A ladder of bounds on the lowest ¹A₁′, ³E′ and ¹E′ levels of two electrons on charges 1/2, 1, 1 and 1 (centred triangle, R = 2 bohr)

Two electrons move in the continuum around fixed point charges: X(2), X(3) and X(4) form an equilateral triangle, at a distance R from X(1) at its centre, where R = 2. In atomic units Ĥ = h₁ + h₂ + 1/r₁₂, with h = −∇²/2 − (1/2)/r_X(1) − 1/r_X(2) − 1/r_X(3) − 1/r_X(4). Energies omit the Coulomb energy among the centres, 3·(1/2)/2 + 3·1/3.464 ≈ 1.616. The point group is D3h, with X(1) at (0, 0, 0), X(2) at (2.00, 0, 0), X(3) at (−1.00, 1.73, 0) and X(4) at (−1.00, −1.73, 0). In each of the sectors ¹A₁′ (totally symmetric), ³E′ (transforming like x) and ¹E′, the levels are E₀ ≤ E₁ ≤ …, with each multiplet counted once. Enclose E₀.

Bounds are rounded outwards (lower ones and ρ down, upper ones up). Percentage gaps come from the printed numbers.

The simplest bound unites the centres. With the hydrogen-like g_A = −∇²/2 − 3.5/r_A, h = (1/7)g_X(1) + (2/7)g_X(2) + (2/7)g_X(3) + (2/7)g_X(4), so dropping the repulsion and filling each g's shells gives at least −12.25 for singlets (1s²) and −7.65625 for triplets (1s 2s). The states of h below −0.308 are counted by the eigenvalues above 1 of its Birman–Schwinger kernel. Expanding that in 1540 Sturmians, with a bound on the rest, shows that eigenvalue number 29 is at most 0.963, so there are only 28: 6×a₁′ + 6×e′ + 3×a₂″ + 3×e″ + a₂′. Gaussian orbitals |i⟩ approximate those, and 2×a₁′ + e′ + e″ more allow for correlation. Bounds on their residuals prove h ≥ Σ eᵢ|i⟩⟨i| − 0.308(1 − P), where P projects on all 34. These are the main ones used below, with their radius about the centre of charge, their mean inverse distance from each kind of centre (which shows where they sit) and their e:

orbital | √⟨r²⟩ | ⟨1/r_X(1)⟩ | ⟨1/r_X(2)⟩ | e
1a₁′ | 1.85 | 0.77 | 0.54 | −1.5477
1e′ | 2.39 | 0.49 | 0.58 | −1.2268
2a₁′ | 3.15 | 0.61 | 0.41 | −0.7880
2e′ | 3.4 | 0.36 | 0.36 | −0.6966
3a₁′ | 3.9 | 0.31 | 0.32 | −0.6177
3e′ | 5.0 | 0.27 | 0.26 | −0.5428

¹A₁′ has 8·9/2 (a₁′⊗a₁′) + 7·8/2 (e′⊗e′) + 3·4/2 (a₂″⊗a₂″) + 4·5/2 (e″⊗e″) + 1·2/2 (a₂′⊗a₂′) = 81 configurations. ³E′ has 8·7 (a₁′⊗e′) + 7·6/2 (e′⊗e′) + 7·1 (e′⊗a₂′) + 3·4 (a₂″⊗e″) + 4·3/2 (e″⊗e″) = 102 configurations. ¹E′ has 8·7 (a₁′⊗e′) + 7·8/2 (e′⊗e′) + 7·1 (e′⊗a₂′) + 3·4 (a₂″⊗e″) + 4·5/2 (e″⊗e″) = 113 configurations. Without repulsion a configuration has its bare energy, the sum of its e. A state with an electron outside P is only known to lie above −1.5477 − 0.308 = −1.8557, a ceiling on every bound from these orbitals. Bazley's projection restores part of the repulsion: by Cauchy–Schwarz, 1/r₁₂ is at least the operator that is (Q r₁₂ Q)⁻¹ on a set Q of configurations and 0 elsewhere, so that replacement lowers every level.

Alone in Q, a configuration is lifted by 1/⟨r₁₂⟩, which is less than its true ⟨1/r₁₂⟩, while the others stay at their bare energies. The lowest few are:

sector | configuration | bare | ⟨r₁₂⟩ | bare + 1/⟨r₁₂⟩ | ⟨1/r₁₂⟩
¹A₁′ | (1a₁′)² | −1.5477 − 1.5477 = −3.0954 | 2.399 | −2.68 | 0.541
¹A₁′ | (1e′)² | −1.2268 − 1.2268 = −2.4536 | 2.636 | −2.07 | 0.580
¹A₁′ | 1a₁′ 2a₁′ | −1.5477 − 0.7880 = −2.3357 | 3.213 | −2.02 | 0.477
¹A₁′ | 1a₁′ 3a₁′ | −1.5477 − 0.6177 = −2.1654 | 4.026 | −1.92 | 0.313
³E′ | 1a₁′ 1e′ | −1.5477 − 1.2268 = −2.7745 | 3.264 | −2.47 | 0.346
³E′ | 1a₁′ 2e′ | −1.5477 − 0.6966 = −2.2443 | 3.610 | −1.97 | 0.323
³E′ | 1a₁′ 3e′ | −1.5477 − 0.5428 = −2.0905 | 4.973 | −1.89 | 0.239
³E′ | 1e′ 2a₁′ | −1.2268 − 0.7880 = −2.0148 | 3.880 | −1.76 | 0.323
¹E′ | 1a₁′ 1e′ | −1.5477 − 1.2268 = −2.7745 | 2.316 | −2.34 | 0.578
¹E′ | (1e′)² | −1.2268 − 1.2268 = −2.4536 | 3.094 | −2.13 | 0.446
¹E′ | 1a₁′ 2e′ | −1.5477 − 0.6966 = −2.2443 | 3.512 | −1.96 | 0.371
¹E′ | 1a₁′ 3e′ | −1.5477 − 0.5428 = −2.0905 | 4.941 | −1.89 | 0.267

With Q made of all configurations of the lowest orbitals (15 s in all), each sector's first two levels are bounded as follows:

orbitals | size of Q in ¹A₁′ | E₀ ≥ | E₁ ≥ | size of Q in ³E′ | E₀ ≥ | E₁ ≥ | size of Q in ¹E′ | E₀ ≥ | E₁ ≥
1 | 1 | −2.6786 | −2.4536 | 0 | −2.7745 | −2.2443 | 0 | −2.7745 | −2.4536
3 | 2 | −2.6677 | −2.3357 | 1 | −2.4682 | −2.2443 | 2 | −2.3535 | −2.2443
4 | 3 | −2.6659 | −2.3357 | 1 | −2.4682 | −2.2443 | 2 | −2.3535 | −2.2443
5 | 5 | −2.6549 | −2.1654 | 2 | −2.4603 | −2.2443 | 3 | −2.3533 | −2.2443
8 | 10 | −2.6537 | −2.0466 | 7 | −2.4579 | −2.0905 | 9 | −2.3484 | −2.0905
13 | 16 | −2.6518 | −2.0383 | 14 | −2.4549 | −1.9653 | 18 | −2.3421 | −2.0729
18 | 30 | −2.6500 | −2.0344 | 32 | −2.4536 | −1.9615 | 37 | −2.3411 | −2.0713
28 | 55 | −2.6494 | −2.0318 | 69 | −2.4527 | −1.9607 | 78 | −2.3390 | −2.0694
31 | 69 | −2.6463 | −2.0246 | 89 | −2.4510 | −1.9584 | 99 | −2.3370 | −2.0669
34 | 81 | −2.6442 | −2.0222 | 102 | −2.4506 | −1.9579 | 113 | −2.3352 | −2.0648

For a normalized ψ of K symmetrized correlated Gaussians, λ = ⟨Ĥ⟩ is an upper bound and r = (Ĥ − λ)ψ is the residual. If λ < ρ ≤ E₁, then (Ĥ − E₀)(Ĥ − ρ) ≥ 0, which gives Temple's E₀ ≥ λ − ‖r‖²/(ρ − λ). Even with half its kinetic energy, h is certified to stay above −2.1. So with T the electrons' kinetic energy and any s > 0, Ĥ + c ≥ (T + s)/2 for c = 4.2 + s/2. Dividing the product by Ĥ + c discounts the residual's short wavelengths, and gives the weighted bound E₀ ≥ λ − μ(ρ + c)/(ρ − λ) for a certified μ ≥ 2⟨r|(T + s)⁻¹|r⟩. Both norms are rounded up far enough to cover the rounding of λ.

¹A₁′ has ρ = −2.023, s = 1 and c = 4.7:

K | λ | ‖r‖² | μ | Temple's bound | weighted bound | seconds
2 | −2.600 | 0.504 | 0.0631 | −3.474 | −2.893 | 0.08
4 | −2.621 | 0.339 | 0.0272 | −3.188 | −2.743 | 0.2
8 | −2.6296 | 0.187 | 0.00705 | −2.938 | −2.6608 | 0.4
16 | −2.63234 | 0.121 | 0.00141 | −2.831 | −2.63854 | 1
32 | −2.632867 | 0.0470 | 0.000192 | −2.7100 | −2.633710 | 3.0
64 | −2.6329310 | 0.0183 | 1.88×10⁻⁵ | −2.6630 | −2.6330136 | 10
128 | −2.63293717 | 0.00678 | 1.75×10⁻⁶ | −2.6441 | −2.63294486 | 37

In the last row ρ − λ = 0.60993717, so the weighted bound subtracts 1.75×10⁻⁶·2.677/0.60993717 ≤ 0.00000769.

³E′ has ρ = −1.958, s = 1 and c = 4.7:

K | λ | ‖r‖² | μ | Temple's bound | weighted bound | seconds
2 | −2.398 | 0.605 | 0.0785 | −3.78 | −2.888 | 0.08
4 | −2.429 | 0.482 | 0.0308 | −3.46 | −2.609 | 0.2
8 | −2.4396 | 0.264 | 0.00978 | −2.988 | −2.4953 | 0.4
16 | −2.4434 | 0.178 | 0.00246 | −2.811 | −2.4573 | 0.9
32 | −2.44434 | 0.0803 | 0.000365 | −2.610 | −2.44640 | 2.7
64 | −2.444467 | 0.0318 | 4.68×10⁻⁵ | −2.5099 | −2.444731 | 9.8
128 | −2.4444839 | 0.0113 | 5.08×10⁻⁶ | −2.4678 | −2.4445126 | 37

In the last row ρ − λ = 0.4864839, so the weighted bound subtracts 5.08×10⁻⁶·2.742/0.4864839 ≤ 0.0000287.

¹E′ has ρ = −2.065, s = 1 and c = 4.7:

K | λ | ‖r‖² | μ | Temple's bound | weighted bound | seconds
4 | −2.295 | 0.460 | 0.0394 | −4.30 | −2.747 | 0.2
8 | −2.311 | 0.286 | 0.0154 | −3.48 | −2.476 | 0.4
16 | −2.3184 | 0.178 | 0.00389 | −3.021 | −2.3589 | 0.9
32 | −2.31990 | 0.0797 | 0.000649 | −2.633 | −2.32661 | 2.6
64 | −2.320134 | 0.0390 | 8.59×10⁻⁵ | −2.473 | −2.321022 | 9.9
128 | −2.320164 | 0.0176 | 1.19×10⁻⁵ | −2.3892 | −2.320287 | 36
256 | −2.3201684 | 0.00588 | 1.35×10⁻⁶ | −2.3433 | −2.3201824 | 140

In the last row ρ − λ = 0.2551684, so the weighted bound subtracts 1.35×10⁻⁶·2.635/0.2551684 ≤ 0.0000140.

Here are the lower bounds together. In brackets is each one's gap to the best upper bound, relative to the ionization energy (the ion's ground energy, from a separate trial function, less this level's upper bound: −1.547 + 2.632 = 1.085 for ¹A₁′, −1.547 + 2.444 = 0.897 for ³E′, −1.547 + 2.320 = 0.773 for ¹E′).

method | ¹A₁′ | ³E′ | ¹E′
united centres | −12.25 (886%) | −7.657 (581%) | −12.25 (1285%)
bare | −3.0954 (43%) | −2.7745 (37%) | −2.7745 (59%)
Bazley, one configuration | −2.6786 (4.2%) | −2.4682 (2.6%) | −2.4536 (17%)
Bazley, 34 orbitals | −2.6442 (1.0%) | −2.4506 (0.68%) | −2.3352 (1.9%)
Temple | −2.6441 (1.0%) | −2.4678 (2.6%) | −2.3433 (3.0%)
weighted | −2.63294486 (0.00071%) | −2.4445126 (0.0032%) | −2.3201824 (0.0018%)
E₀ ∈ | [−2.63294486, −2.63293717] | [−2.4445126, −2.4444839] | [−2.3201824, −2.3201684]

³E′ − ¹A₁′ is in [0.18842457, 0.18846096], and the first row whose bound on ³E′ proves that order is "Bazley, one configuration". ¹E′ − ¹A₁′ is in [0.31275477, 0.31277646], and the first row whose bound on ¹E′ proves that order is "Bazley, one configuration". Adding at most 1.617 for the centres puts ¹A₁′ below −1.015, at least 0.015 below separated centres with one 1s electron on a charge 1 and one 1s electron on another charge 1 (−1/2 − 1/2 = −1), which is not the only way to break up. Adding at least 1.616 for the centres puts ³E′ above −0.829, at least 0.171 above separated centres with one 1s electron on a charge 1 and one 1s electron on another charge 1. The lowest triplet is ³E′, as the same methods give ³A₂′ ≥ −2.1592, ³A₂″ ≥ −2.0921, ³A₁′ ≥ −2.0342 and at least −1.8833 in every other sector. The last trial functions have these means, which are not bounds (Σ runs over the electrons, and equivalent centres are averaged):

state | kinetic energy | r₁₂ | 1/r₁₂ | Σ1/r_X(1) | Σ1/r_X(2)
¹A₁′ | 0.871 | 3.00 | 0.400 | 1.353 | 1.076
³E′ | 1.152 | 3.54 | 0.314 | 1.176 | 1.108
¹E′ | 1.192 | 3.29 | 0.363 | 1.154 | 1.100